Ground-state bootstrap of three coupled Kerr oscillators

Bosonic modes a, b and c have, with no cut-off on the number of quanta,
  H = a†²a² − a†a + b†²b² − b†b + c†²c² − c†c + 0.25(a†²b² + b†²a²) + 0.25(b†²c² + c†²b²).
Bound its lowest eigenvalue E₀ on both sides.

Bounds, including derived ones, are rounded outwards (lower ones down, upper ones up). Widths, growth factors and percentages come from the printed numbers.

H conserves a†a + b†b + c†c. Means are taken in a ground state, averaged over all phase rotations that fix H, (a, c) → (c, a) and complex conjugation, so they are real. The equations of motion are
  [a, H] = 2a†a² + 0.5a†b² − a
  [b, H] = 0.5b†a² + 2b†b² + 0.5b†c² − b
  [c, H] = 0.5c†b² + 2c†c² − c
Stationarity, ⟨[O, H]⟩ = 0, gives
  O = b†²a²: 4⟨a†b†²a³⟩ − ⟨a†²b†a²b⟩ − 4⟨b†³a²b⟩ − ⟨b†c†²a²b⟩ + ⟨a†b†²ab²⟩ − 0.5⟨a†²a²⟩ − 0.5⟨c†²a²⟩ + 0.5⟨b†²b²⟩ = 0
  O = c†²b²: ⟨b†c†²a²b⟩ + 4⟨b†c†²b³⟩ − ⟨b†²c†b²c⟩ − 4⟨c†³b²c⟩ + ⟨b†c†²bc²⟩ + 0.5⟨c†²a²⟩ − 0.5⟨b†²b²⟩ + 0.5⟨c†²c²⟩ = 0
No operator lowers the ground energy, so ⟨O†[H, O]⟩ ≥ 0:
  O = a: −2⟨a†²a²⟩ − 0.5⟨b†²a²⟩ + ⟨a†a⟩ ≥ 0
  O = a†: 2⟨a†²a²⟩ + 0.5⟨b†²a²⟩ + 3⟨a†a⟩ − 1 ≥ 0
  O = b: −0.5⟨b†²a²⟩ − 2⟨b†²b²⟩ − 0.5⟨c†²b²⟩ + ⟨b†b⟩ ≥ 0
  O = b†: 0.5⟨b†²a²⟩ + 2⟨b†²b²⟩ + 0.5⟨c†²b²⟩ + 3⟨b†b⟩ − 1 ≥ 0
  O = a†a: −⟨b†²a²⟩ ≥ 0
  O = a†b: −0.5⟨a†b†²a³⟩ + 2⟨a†²b†a²b⟩ + 0.5⟨b†³a²b⟩ − 2⟨a†b†²ab²⟩ − 0.5⟨a†c†²ab²⟩ − 0.5⟨b†²a²⟩ + 4⟨a†b†ab⟩ − 2⟨b†²b²⟩ − 0.5⟨c†²b²⟩ ≥ 0

A product of two consecutive integers is nonnegative, so it may be subtracted:
  H − 0.5(a†a − 1)(a†a − 2) − 0.5(b†b − 1)(b†b − 2) − 0.5(c†c − 1)(c†c − 2) = 0.5a†²a² + 0.25(a†²b² + b†²a²) + 0.5b†²b² + 0.25(b†²c² + c†²b²) + 0.5c†²c² − 3
This equals −3 + v†Gv, where the positive pivots of G's Gaussian elimination show that it is a sum of squares:
  v = (c², b², a²), G = [0.5, 0.25, 0; 0.25, 0.5, 0.25; 0, 0.25, 0.5], pivots ≈ 0.50, 0.38, 0.33
So E₀ ≥ −3. With squares only, the optimum has ⟨(b†b − 1)(b†b − 2)⟩ = −0.22, which no whole number of quanta allows. Imposing the sign of such products, near the mean numbers that diagonalization gives for the Kerr modes and their total, closes over 99% of its distance from the best upper bound found below.

By themselves, squares O†O with O above degree 2 add nothing, since their leading terms can't cancel. They count in the rows that impose both ⟨O†O⟩ ≥ 0 and ⟨O†[H, O]⟩ ≥ 0, which do not use the products. The table has the least and greatest ⟨H⟩ that the constraints allow, for all O up to a degree, from exactly checked semidefinite duals. The width between them is relative to 1.86, the best upper bound's gain over the best coherent state, whose energy is about −1.143.

constraints | free moments | lower | upper | width | seconds
squares only | 8 | −3.138 | none | — | 0.1
squares and such products | 8 | −3.00000001 | none | — | 0.2
both, degree 2 | 15 | −3.138 | −0.37 | 1.5 | 0.3
both, degree 3 | 36 | −3.059 | −1.49 | 0.84 | 0.9
both, degree 4 | 64 | −3.00000001 | −2.99999999 | 1.1×10⁻⁸ | 3

A trial state with 18 oscillator states a mode gives E₀ ≤ −2.99999999. With constraints left out at degree 3, each bound's distance from the opposite end of the best interval, [−3, −2.99999999], grows by the factor in brackets:

restriction | lower | upper
O above degree 2 only annihilates | −3.14 (×2.4) | −0.37 (×1.7)
O above degree 2 has at most one creation operator | −3.059 (×1.0) | −0.37 (×1.7)
no O above degree 2 mixes modes | −3.14 (×2.4) | −0.37 (×1.7)
⟨O†[H, O]⟩ ≥ 0 only to degree 2, stationarity kept | −3.059 (×1.0) | −0.37 (×1.7)
⟨O†O⟩ only to degree 2 | −3.14 (×2.4) | −1.01 (×1.3)

With ⟨H⟩ at most the trial state's energy, the constraints bound other means, beside uncertified values.

mean of | certified at degree 3 | an optimum with squares only
a†a | [0.99, 1.29] | 1.23
b†b | [0.99, 1.42] | 1.33
a†²a² | [−0.01, 0.37] | 0.28
a†b†ab | [0.99, 1.72] | 1.64

The best coherent state, rounded to a = 0.8 − 0.3i, b = 0.3 + 0.9i and c = −0.8 + 0.3i, gives E₀ ≤ −1.139. The ratio ⟨a†²a²⟩/⟨a†a⟩² is in [0, 0.38], so the number distribution is narrower than Poisson's.